Ground-state bootstrap of a Kerr oscillator and one linear mode with two-photon driving

Bosonic modes a and b have, with no cut-off on the number of quanta,
  H = a†²a² − 2a†a − 2(a†² + a²) + 2b†b + 0.25(a†b + b†a).
Bound its lowest eigenvalue E₀ on both sides.

Bounds, including derived ones, are rounded outwards (lower ones down, upper ones up). Widths and growth factors come from the printed numbers, and keep two significant digits.

Means are taken in a ground state, averaged over (a, b) → (−a, −b) and complex conjugation, so they are real. The equations of motion are
  [a, H] = 2a†a² − 4a† − 2a + 0.25b
  [b, H] = 0.25a + 2b
Stationarity, ⟨[O, H]⟩ = 0, gives
  O = a²: 4⟨a†a³⟩ − 2⟨a²⟩ − 8⟨a†a⟩ + 0.5⟨ab⟩ − 4 = 0
  O = a†b: −2⟨a†b†a²⟩ + 0.25⟨a†a⟩ + 4⟨ab⟩ + 4⟨b†a⟩ − 0.25⟨b†b⟩ = 0
  O = ab: 2⟨a†a²b⟩ + 0.25⟨a²⟩ − 4⟨b†a⟩ + 0.25⟨b²⟩ = 0
  O = b²: 0.5⟨ab⟩ + 4⟨b²⟩ = 0
No operator lowers the ground energy, so ⟨O†[H, O]⟩ ≥ 0:
  O = a: −2⟨a†²a²⟩ + 4⟨a²⟩ + 2⟨a†a⟩ − 0.25⟨b†a⟩ ≥ 0
  O = a†: 2⟨a†²a²⟩ − 4⟨a²⟩ + 2⟨a†a⟩ + 0.25⟨b†a⟩ − 2 ≥ 0
  O = b: −0.25⟨b†a⟩ − 2⟨b†b⟩ ≥ 0
  O = b†: 0.25⟨b†a⟩ + 2⟨b†b⟩ + 2 ≥ 0
  O = a†a: 8⟨a²⟩ − 0.25⟨b†a⟩ ≥ 0
  O = a†b: 2⟨a†²b†a²b⟩ − 0.25⟨a†b†a²⟩ − 4⟨b†a²b⟩ + 0.25⟨b†²ab⟩ − 0.25⟨b†a⟩ − 4⟨b†b⟩ ≥ 0

For a short certificate, H equals −9.42 + Σ v†Gv, where the positive pivots of G's Gaussian elimination show that it is a sum of squares:
  v = (a², a†a, a†², 1), G = [0.53202, 0.1387, 0, −2.014; 0.1387, 0.4174, −0.1387, −1.32572; 0, −0.1387, 0.05058, 0.2914; −2.014, −1.32572, 0.2914, 9.31884], pivots ≈ 0.53, 0.38, 1.2×10⁻⁴, 0.013
    v†Gv = a†²a² − 2(a†² + a²) − 2.03172a†a + 9.42
  v = (b, a), G = [2, 0.25; 0.25, 0.03172], pivots ≈ 2.0, 4.7×10⁻⁴
    v†Gv = 0.03172a†a + 0.25(a†b + b†a) + 2b†b
So E₀ ≥ −9.42.

By themselves, squares O†O with O above weight 2 add nothing, since their leading terms can't cancel. They count in the rows that impose both ⟨O†O⟩ ≥ 0 and ⟨O†[H, O]⟩ ≥ 0. The weights are 1 for a and 2 for b. The table has the least and greatest ⟨H⟩ that the constraints allow, for all O up to a weight, from exactly checked semidefinite duals. The width between them is relative to 0.126, the best upper bound's gain over the best coherent state, whose energy is about −9.094.

constraints | free moments | lower | upper | width | seconds
squares only | 9 | −9.402 | none | — | 0.02
both, weight 2 | 9 | −9.402 | −3.705 | 45 | 0.05
both, weight 3 | 20 | −9.324 | −8.879 | 3.5 | 0.09
both, weight 4 | 35 | −9.2203415 | −9.21995 | 0.0031 | 0.2
both, weight 5 | 58 | −9.220334415 | −9.21998 | 0.0028 | 1
both, weight 6 | 86 | −9.220334415 | −9.220334410 | 4.0×10⁻⁸ | 5

A trial state with 30 oscillator states a mode gives E₀ ≤ −9.220334414. With constraints left out at weight 4, each bound's distance from the opposite end of the best interval, [−9.220334415, −9.220334414], grows by the factor in brackets:

restriction | lower | upper
O above weight 2 only annihilates | −9.369 (×21000) | −8.970 (×650)
O above weight 2 has at most one creation operator | −9.22082 (×69) | −9.21976 (×1.5)
no O above weight 2 mixes modes | −9.22101 (×95) | −9.205 (×40)
⟨O†[H, O]⟩ ≥ 0 only to weight 3, stationarity kept | −9.220385 (×7.1) | −9.2105 (×26)
⟨O†O⟩ only to weight 3 | −9.249 (×4000) | −9.194 (×69)

With ⟨H⟩ at most the trial state's energy, the constraints bound other means, beside uncertified values.

mean of | certified at weight 4 | an optimum with squares only
a†a | [3.13228, 3.13248] | 3.18
b†b | [0.04865, 0.04867] | 0.050
a†²a² | [9.08146, 9.08181] | 8.87
a†² + a² | [5.96982, 5.96985] | 5.91
a†b + b†a | [−0.77953, −0.77947] | −0.79
a†b† + ab | [−0.76991, −0.76989] | −0.74
a†b†ab | [0.14947, 0.14948] | not fixed

The best coherent state, rounded to a = 1.7 and b = −0.2, gives E₀ ≤ −9.077. The ratio ⟨a†²a²⟩/⟨a†a⟩² is in [0.9255, 0.9257], so the number distribution is narrower than Poisson's. The covariance of a†a and b†b is negative, in [−0.002988, −0.002905].